The lowest σ level of NH⁷⁺ at R = 0.44, by local energies

In atomic units and in the 3D continuum, one electron has h = −∇²/2 − 7/r₁ − 1/r₂, with the two centres fixed 0.44 apart. Bound its lowest energy E.

Final and intermediate bounds are rounded outwards (lower ones down, upper ones up), with their coefficients and those of P rounded in the safe direction. Gaps come from the printed bounds.

1. The united atom. Giving the centres 7/8 and 1/8 of the kinetic energy makes h an average of two atoms of charge 8: E ≥ −8²/2 = −32.

2. Separation. Put ξ = (r₁ + r₂)/0.44, η = (r₂ − r₁)/0.44, x = (1 − η)/2 and ψ = (ξ + c)^σ·e^(βη − pξ)P(x), with σ = 3.52/(2p) − 1. Then hψ/ψ + 2p²/0.44² = (GP/P − f)/(2r₁r₂), where y = 1/(ξ + c),
f = σ[2pc + σ + 1 − 2(p(c² − 1) + cσ)y + (σ − 1)(c² − 1)y²] and GP = x(1 − x)(4(p² − β²)P + 4βP′ − P″) + (1 − 2x)((2β − 2.64)P − P′).
By Barta's inequality, P > 0 and GP ≥ P·max f prove that h is at least −2p²/R², with R the distance between the centres. P comes from the power series, and a polynomial is nonnegative on [0, 1] if its coefficients' running sums are.
At p = 1.62, σ = 3.52/3.24 − 1 ≈ 0.086420, and c = 0.98 gives f ≤ 0.3683 − 0.0035y + 0.0032y² ≤ 0.3683 for 0 < y ≤ 1/1.98.
With β = 1.2, P = 1 − 0.61x + 0.36x² has GP − 0.3683P = 0.0017 + 0.000663x + 0.404676x² + 1.312272x³ − 1.705536x⁴, with running sums 0.0017, 0.002363, 0.407039, 1.719311, 0.013775.
So E ≥ −2·1.62²/0.44² = −6561/242 ≥ −27.1116.
At p = 1.6115, σ = 3.52/3.223 − 1 ≈ 0.092150, and c = 0.975 gives f ≤ 0.39022 − 0.00189y + 0.00414y² ≤ 0.39033 for 0 < y ≤ 1/1.975.
With β = 1.1, P = 1 − 0.831x + 0.45x² − 0.106x³ + 0.06x⁴ has GP − 0.39033P = 0.00067 − 0.00066677x + 0.007579701x² − 0.000544171x³ + 0.427562876x⁴ − 0.082276986x⁵ − 0.33286374x⁶, with running sums 0.00067, 0.00000323, 0.007582931, 0.00703876, 0.434601636, 0.35232465, 0.01946091.
So E ≥ −2·1.6115²/0.44² ≥ −26.8279.
At p = 1.6104, σ = 3.52/3.2208 − 1 ≈ 0.092896, and c = 0.975 gives f ≤ 0.39325 − 0.00205y + 0.00417y² ≤ 0.39329 for 0 < y ≤ 1/1.975.
With β = 1.2, P = 1 − 0.6333x + 0.297x² − 0.0394x³ + 0.0355x⁴ + 0.0146x⁵ + 0.0128x⁶ has GP − 0.39329P = 0.00001 + 0.000175197x + 0.000253343088x² + 0.000139646992x³ + 0.000567096904x⁴ − 0.000650941264x⁵ + 0.458318637824x⁶ − 0.370800394752x⁷ − 0.059053473792x⁸, with running sums 0.00001, 0.000185197, 0.000438540088, 0.00057818708, 0.001145283984, 0.00049434272, 0.458812980544, 0.088012585792, 0.028959112.
So E ≥ −2·1.6104²/0.44² = −26.7912.

3. A trial state. Take e^(−1.57ξ)Y with Y = 1 + 1.4η + 1.3η² + 0.7η³. The volume element is (ξ² − η²)dξ dη. So for charges Z₁ and Z₂ and a decay rate w in ξ, ⟨h⟩ = 2⟨w²(ξ² − 1) + (1 − η²)Y′²/Y² − R(Z₁ + Z₂)ξ − R(Z₁ − Z₂)η⟩/(R²⟨ξ² − η²⟩), with separate averages over ξ and η. The weight e^(−3.14ξ) on ξ > 1 gives ⟨ξ⟩ = 207/157 and ⟨ξ²⟩ = 45349/24649. Also
Y² = 1 + 2.8η + 4.56η² + 5.04η³ + 3.65η⁴ + 1.82η⁵ + 0.49η⁶ and (1 − η²)Y′² = 1.96 + 7.28η + 10.68η² + 3.64η³ − 8.23η⁴ − 10.92η⁵ − 4.41η⁶.
The weight Y² has mean 3.32 on |η| < 1, and gives ⟨η⟩ = 1651/2490, ⟨η²⟩ = 14342/26145 and ⟨(1 − η²)Y′²/Y²⟩ = 811/830. So
⟨h⟩ ≈ 2(1.57²·0.839791 + 0.9771084 − 3.52·1.318471 − 2.64·0.6630522)/(0.44²(1.839791 − 0.5485561)), and ⟨h⟩ ≤ −26.7567.

Result: −26.7912 ≤ E ≤ −26.7567. Relative to the trial state's total binding, 26.7567, the gaps are 19.6% (united atom), 1.3% (P of degree 2), 0.27% (P of degree 4) and 0.13% (P of degree 6). Numerical separation gives −26.7785 (uncertified), 0.0127 above the lower bound and 0.0218 below the upper. At p = 1.6104, the best functions of ξ and η would have max f ≈ 0.393163 and min GP/P ≈ 0.394741 (uncertified), where the proof has 0.39329 for both.
With the centres' own energy 7/0.44, the total lies between −10.8822 and −10.8476, at least 13.6178 above the separated limit −49/2.

Second case. One electron has h = −∇²/2 − 7/r₁ − 1/r₂, with the two centres fixed 0.66 apart.

1. The united atom. As in the last case.

2. Separation. Put ξ = (r₁ + r₂)/0.66, η = (r₂ − r₁)/0.66, x = (1 − η)/2 and ψ = (ξ + c)^σ·e^(βη − pξ)P(x), with σ = 5.28/(2p) − 1. Then hψ/ψ + 2p²/0.66² = (GP/P − f)/(2r₁r₂), where y = 1/(ξ + c),
f = σ[2pc + σ + 1 − 2(p(c² − 1) + cσ)y + (σ − 1)(c² − 1)y²] and GP = x(1 − x)(4(p² − β²)P + 4βP′ − P″) + (1 − 2x)((2β − 3.96)P − P′).
At p = 2.395, σ = 5.28/4.79 − 1 ≈ 0.10230, and c = 0.98 gives f ≤ 0.5930 − 0.0011y + 0.0037y² ≤ 0.5934 for 0 < y ≤ 1/1.98.
With β = 1.8, P = 1 − 0.96x + 0.69x² has GP − 0.5934P = 0.0066 + 0.027364x + 0.070118x² + 7.034565x³ − 6.889029x⁴, with running sums 0.0066, 0.033964, 0.104082, 7.138647, 0.249618.
So E ≥ −2·2.395²/0.66² ≥ −26.3363.
At p = 2.383, σ = 5.28/4.766 − 1 ≈ 0.10785, and c = 0.98 gives f ≤ 0.6232 − 0.0024y + 0.0039y² ≤ 0.6232 for 0 < y ≤ 1/1.98.
With β = 1.8, P = 1 − 0.984x + 0.597x² − 0.154x³ + 0.139x⁴ has GP − 0.6232P = 0.0008 + 0.0014248x + 0.000713696x² + 0.008322036x³ + 2.536233444x⁴ − 1.044976492x⁵ − 1.355911084x⁶, with running sums 0.0008, 0.0022248, 0.002938496, 0.011260532, 2.547493976, 1.502517484, 0.1466064.
So E ≥ −2·2.383²/0.66² ≥ −26.0730.
At p = 2.382, σ = 5.28/4.764 − 1 ≈ 0.10831, and c = 0.98 gives f ≤ 0.6258 − 0.0025y + 0.0039y² ≤ 0.6258 for 0 < y ≤ 1/1.98.
With β = 2, P = 1 − 0.586x + 0.274x² − 0.002x³ + 0.08x⁴ + 0.092x⁵ has GP − 0.6258P = 0.0002 + 0.0029748x + 0.000996944x² + 0.00155016x³ + 0.013283904x⁴ + 4.368753472x⁵ − 3.607011648x⁶ − 0.616004032x⁷, with running sums 0.0002, 0.0031748, 0.004171744, 0.005721904, 0.019005808, 4.38775928, 0.780747632, 0.1647436.
So E ≥ −2·2.382²/0.66² ≥ −26.0511.

3. A trial state. Take e^(−2.3ξ)Y with Y = 1 + 2.3η + 4η² + 2.8η³. The weight e^(−4.6ξ) on ξ > 1 gives ⟨ξ⟩ = 28/23 and ⟨ξ²⟩ = 809/529. Also
Y² = 1 + 4.6η + 13.29η² + 24η³ + 28.88η⁴ + 22.4η⁵ + 7.84η⁶ and (1 − η²)Y′² = 5.29 + 36.8η + 97.35η² + 97.6η³ − 32.08η⁴ − 134.4η⁵ − 70.56η⁶.
The weight Y² has mean 12.326 on |η| < 1, and gives ⟨η⟩ = 14300/18489, ⟨η²⟩ ≈ 0.6480739 and ⟨(1 − η²)Y′²/Y²⟩ = 10622/6163. So
⟨h⟩ ≈ 2(2.3²·0.529301 + 1.723511 − 5.28·1.217391 − 3.96·0.7734329)/(0.66²(1.529301 − 0.6480739)), and ⟨h⟩ ≤ −25.8796.

Result: −26.0511 ≤ E ≤ −25.8796. Relative to the trial state's total binding, 25.8796, the gaps are 23.6% (united atom), 1.8% (P of degree 2), 0.75% (P of degree 4) and 0.66% (P of degree 5). Numerical separation gives −26.0202 (uncertified). At p = 2.382, the best functions of ξ and η would have max f ≈ 0.62536 and min GP/P ≈ 0.63116 (uncertified), where the proof has 0.6258 for both.
With the centres' own energy 7/0.66, the total lies between −15.4451 and −15.2735, at least 9.0549 above the separated limit −49/2.

Third case. One electron has h = −∇²/2 − 7/r₁ − 1/r₂, with the two centres fixed 0.96 apart.

1. The united atom. As in the last case.

2. Separation. Put ξ = (r₁ + r₂)/0.96, η = (r₂ − r₁)/0.96, x = (1 − η)/2 and ψ = (ξ + c)^σ·e^(βη − pξ)P(x), with σ = 7.68/(2p) − 1. Then hψ/ψ + 2p²/0.96² = (GP/P − f)/(2r₁r₂), where y = 1/(ξ + c),
f = σ[2pc + σ + 1 − 2(p(c² − 1) + cσ)y + (σ − 1)(c² − 1)y²] and GP = x(1 − x)(4(p² − β²)P + 4βP′ − P″) + (1 − 2x)((2β − 5.76)P − P′).
At p = 3.48, σ = 7.68/6.96 − 1 ≈ 0.10345, and c = 1 gives f ≤ 0.835 − 0.021y ≤ 0.835 for 0 < y ≤ 1/2.
With β = 2.9, P = 1 − 0.8x + 1.1x² has GP − 0.835P = 0.005 + 0.0776x + 13.94662x² + 2.51504x³ − 16.28176x⁴, with running sums 0.005, 0.0826, 14.02922, 16.54426, 0.2625.
So E ≥ −2·3.48²/0.96² = −841/32 ≥ −26.2813.
At p = 3.441, σ = 7.68/6.882 − 1 ≈ 0.11595, and c = 0.98 gives f ≤ 0.9115 + 0.0053y + 0.0041y² ≤ 0.9153 for 0 < y ≤ 1/1.98.
With β = 2.9, P = 1 − 0.88x + 0.61x² + 0.19x³ has GP − 0.9153P = 0.0047 + 0.004188x + 0.04924988x² + 14.97055976x³ − 12.39040808x⁴ − 2.60716556x⁵, with running sums 0.0047, 0.008888, 0.05813788, 15.02869764, 2.63828956, 0.031124.
So E ≥ −2·3.441²/0.96² ≥ −25.6955.
At p = 3.433, σ = 7.68/6.866 − 1 ≈ 0.11856, and c = 0.98 gives f ≤ 0.9304 + 0.0047y + 0.0042y² ≤ 0.9339 for 0 < y ≤ 1/1.98.
With β = 3, P = 1 − 0.694x + 0.356x² + 0.024x³ + 0.257x⁴ has GP − 0.9339P = 0.0001 + 0.0035226x + 0.003618136x² + 0.0075202x³ + 12.723018308x⁴ − 9.863284252x⁵ − 2.863482692x⁶, with running sums 0.0001, 0.0036226, 0.007240736, 0.014760936, 12.737779244, 2.874494992, 0.0110123.
So E ≥ −2·3.433²/0.96² ≥ −25.5762.

3. A trial state. Take e^(−3.4ξ)Y with Y = 1 + 2η + 4η² + 10η³ + 7.5η⁴. The weight e^(−6.8ξ) on ξ > 1 gives ⟨ξ⟩ = 39/34 and ⟨ξ²⟩ = 773/578. Also
Y² = 1 + 4η + 12η² + 36η³ + 71η⁴ + 110η⁵ + 160η⁶ + 150η⁷ + 56.25η⁸ and (1 − η²)Y′² = 4 + 32η + 180η² + 568η³ + 1196η⁴ + 1200η⁵ − 480η⁶ − 1800η⁷ − 900η⁸.
The weight Y² has mean 6763/140 on |η| < 1, and gives ⟨η⟩ = 5728/6763, ⟨η²⟩ ≈ 0.7404206 and ⟨(1 − η²)Y′²/Y²⟩ = 18848/6763. So
⟨h⟩ ≈ 2(3.4²·0.33737 + 2.786929 − 7.68·1.147059 − 5.76·0.8469614)/(0.96²(1.337370 − 0.7404206)), and ⟨h⟩ ≤ −25.4512.

Result: −25.5762 ≤ E ≤ −25.4512. Relative to the trial state's total binding, 25.4512, the gaps are 25.7% (united atom), 3.3% (P of degree 2), 0.96% (P of degree 3) and 0.49% (P of degree 4). Numerical separation gives −25.5429 (uncertified). At p = 3.433, the best functions of ξ and η would have max f ≈ 0.93347 and min GP/P ≈ 0.94258 (uncertified), where the proof has 0.9339 for both.
With the centres' own energy 7/0.96, the total lies between −18.2846 and −18.1595, at least 6.2154 above the separated limit −49/2.